A particle on a graph of eight sites and eight bonds with four leads

A particle hops with amplitude −1 along the bonds 1–2, 2–3, 3–4, 3–5, 4–6, 5–6, 6–7, 7–8, and along semi-infinite chains: two at site 2, one at site 3 and one at site 7. The graph's sites have energies ε, and the chains' sites 0. Is the bottom of the spectrum, E₀, a bound state below the band edge −2?
  (a) ε = (0, 0, 0, 0, 0, −1, 0, −1)
  (b) ε = (1, 0, 0, 0, 0, 1, −1, 0)
  (c) ε = (0, 0, 0, 0, 0, 0, 0, 0)
  (d) ε = (2, 3, 1, 0, 0, 2, 1, 2)

Bounds are rounded outwards (lower ones down, upper ones up). Percentages come from the rounded numbers as printed.

(a) No hopping is positive, so for any positive ψ, H minus the ratios Hψ/ψ is a sum of squares. The least ratio is therefore a lower bound, even if ψ is not normalizable. Let ψ change by a factor x with each step out along a chain, where the ratio is then −x − 1/x. With x = 3/7 and ψ = (5, 14, 21, 18, 18, 29, 16, 9), Hψ on the graph is
  −14, −5 − 21 − 12 = −38, −14 − 18 − 18 − 9 = −59, −21 − 29 = −50, −21 − 29 = −50, −29 − 18 − 18 − 16 = −81, −29 − 9 − 48/7 = −314/7, −9 − 16 = −25
The least ratio is −59/21 there and −58/21 outside, so E₀ ≥ −59/21 ≥ −2.8096.

For an upper bound, take x = 3/7 and ψ = (1, 3, 5, 4, 4, 7, 4, 2). A chain at site i has the amplitudes ψᵢx, ψᵢx², …, which add ψᵢ²x²/(1 − x²) to the squared norm and −2ψᵢ²x/(1 − x²) to the energy. Over the chains Σψᵢ² = 59, so ⟨H⟩ = [−2(3 + 15 + 20 + 20 + 28 + 28 + 28 + 8) − 49 − 4 − 59·(21/20)]/[136 + 59·(9/40)] ≤ −2.7797. As that is below −2, the particle binds.

Hence −2.8096 ≤ E₀ ≤ −2.7797, a gap of 3.8% of the trial state's binding energy (2.7797 − 2 = 0.7797). Numerically (uncertified) E₀ ≈ −2.7846, so the lower bound has 84% of the slack.

(b) With x = 1/2 and ψ = (7, 24, 30, 19, 19, 19, 28, 11), Hψ is
  7 − 24 = −17, −7 − 30 − 24 = −61, −24 − 19 − 19 − 15 = −77, −30 − 19 = −49, −30 − 19 = −49, 19 − 19 − 19 − 28 = −47, −28 − 19 − 11 − 14 = −72, −28
The least ratio is −49/19 there and −5/2 outside, so E₀ ≥ −49/19 ≥ −2.5790.

For an upper bound, take x = 1/2 and ψ = (1, 4, 5, 3, 3, 3, 5, 2). Over the chains Σψᵢ² = 82, so ⟨H⟩ = [−2(4 + 20 + 15 + 15 + 9 + 9 + 15 + 10) + 1 + 9 − 25 − 82·(4/3)]/[98 + 82·(1/3)] = −955/376 ≤ −2.5398. As that is below −2, the particle binds.

Hence −2.5790 ≤ E₀ ≤ −2.5398, a gap of 7.3% of the trial state's binding energy (2.5398 − 2 = 0.5398). Numerically E₀ ≈ −2.5432, so the lower bound has 91% of the slack.

(c) With x = 1/2 and ψ = (8, 20, 24, 15, 15, 15, 9, 4), Hψ is
  −20, −8 − 24 − 20 = −52, −20 − 15 − 15 − 12 = −62, −24 − 15 = −39, −24 − 15 = −39, −15 − 15 − 9 = −39, −15 − 4 − 9/2 = −47/2, −9
The least ratio is −47/18 there and −5/2 outside, so E₀ ≥ −47/18 ≥ −2.6112.

For an upper bound, take x = 1/2 and ψ = (2, 5, 6, 4, 4, 4, 2, 1). Over the chains Σψᵢ² = 90, so ⟨H⟩ = [−2(10 + 30 + 24 + 24 + 16 + 16 + 8 + 2) − 90·(4/3)]/[118 + 90·(1/3)] = −95/37 ≤ −2.5675. As that is below −2, the particle binds.

Hence −2.6112 ≤ E₀ ≤ −2.5675, a gap of 7.7% of the trial state's binding energy (2.5675 − 2 = 0.5675). Numerically E₀ ≈ −2.5714, so the lower bound has 91% of the slack.

(d) With x = 1 and ψ = (1, 2, 4, 3, 3, 2, 2, 1), Hψ is
  2 − 2 = 0, 6 − 1 − 4 − 4 = −3, 4 − 2 − 3 − 3 − 4 = −8, −4 − 2 = −6, −4 − 2 = −6, 4 − 3 − 3 − 2 = −4, 2 − 2 − 1 − 2 = −3, 2 − 2 = 0
The least ratio is −2 there and −2 outside, so E₀ ≥ −2. So nothing binds below the band. Long waves on a chain approach −2, so E₀ = −2.